Ranking 4 shapes of H₇⁶⁺

Shape I: Sites 1–7 are fixed at (0,0,1), (0,1,0), (0,1,2), (0,2,1), (1,0,2), (2,0,1) and (2,1,2), in units of 1.6/√2.
Shape II: Sites 1–7 are fixed at (0,1,1), (1,1,0), (1,1,2), (2,1,1), (3,0,1), (3,2,1) and (4,1,1), in units of 1.6/√2.
Shape III: Sites 1–7 are fixed at (0,0,0), (0,1,1), (1,0,1), (1,2,1), (2,1,1), (2,3,1) and (3,2,1), in units of 1.6/√2.
Shape IV: Sites 1–7 are fixed at (0,1,2), (1,0,2), (1,1,1), (1,2,0), (2,2,1), (2,3,2) and (3,2,2), in units of 1.6/√2.
Each site holds a proton. An electron in ℝ³ has H = −½Δ − Σ Zᵢ/rᵢ in atomic units, Zᵢ being the 7 charges and rᵢ its distances to them. How do I, II, III and IV rank by the ground energy E, and by E + U with the nuclear repulsion U?

Bounds are rounded outwards (lower ones down, upper ones up). Differences and the percentage come from the printed bounds.

First, each one's point group, its repulsion, and the upper bound from an atomic orbital exp(−Zᵢrᵢ) on the best site:
I (Cs): U = 9/1.6 + 4/√5.12 + 6/√7.68 + 2/3.2 is in [10.1828, 10.1829]. Site 5 feels the potential 4/1.6 + 2/2.77 ≈ 3.22, and gives E ≤ −3.44.
II (D₂d): U = 8/1.6 + 4/√5.12 + 4/√7.68 + 4/√12.8 + 1/√20.48 is in [9.5501, 9.5502]. Site 4 feels the potential 4/1.6 + 2/2.26 ≈ 3.38, and gives E ≤ −3.58.
III (Cs): U = 9/1.6 + 4/√5.12 + 2/√7.68 + 2/3.2 + 2/√12.8 + 2/√17.92 is in [9.7709, 9.7710]. Site 4 feels the potential 3/1.6 + 2/2.26 + 1/2.77 ≈ 3.12, and gives E ≤ −3.38.
IV (Cs): U = 9/1.6 + 6/√7.68 + 4/3.2 + 2/√12.8 is in [9.5990, 9.5991]. Site 3 feels the potential 4/1.6 + 2/2.77 ≈ 3.22, and gives E ≤ −3.44.

By Lieb's monotonicity theorem, E can't fall if none of the 21 distances shrinks. No matching of equal nuclei does that for any two of I, II, III and IV.

Write E = −k²/2. Relative to −½Δ + k²/2, each k/rᵢ has the eigenvalue 1/n on the nth shell of Sturmians (hydrogen orbitals with exponent k) about its site. Raising these to 1/(N+1) past shell N can only strengthen the attraction, and dropping them only weaken it, so finite matrices enclose E (Birman–Schwinger). The table has these enclosures, and how many of the 6 pairs they order.
N | I | II | III | IV | by E | by E+U | time
2 | [−4.91, −2.54] | [−4.85, −2.34] | [−4.88, −2.41] | [−4.88, −2.35] | 0 | 0 | 90 ms
4 | [−4.09, −3.81] | [−3.91, −3.53] | [−3.96, −3.55] | [−3.92, −3.54] | 0 | 2 | 0.1 s
6 | [−4.043, −4.007] | [−3.851, −3.798] | [−3.888, −3.829] | [−3.863, −3.813] | 3 | 5 | 0.2 s
8 | [−4.036, −4.020] | [−3.842, −3.824] | [−3.878, −3.858] | [−3.854, −3.835] | 5 | 6 | 0.9 s
10 | [−4.0329, −4.0249] | [−3.8388, −3.8296] | [−3.8748, −3.8652] | [−3.8503, −3.8408] | 6 | 6 | 4.1 s

With the best bounds above, the differences in E are III − I in [0.150, 0.168], IV − III in [0.014, 0.034] and II − IV in [0.002, 0.021]. So I < III < IV < II. The widest enclosure is 5.2% of the least difference between I and II, 0.1861. The single orbitals wrongly put II below I, II below III, IV below III and II below IV. The differences in E + U are IV − II in [0.028, 0.047], III − IV in [0.137, 0.158] and I − III in [0.244, 0.262]. So II < IV < III < I.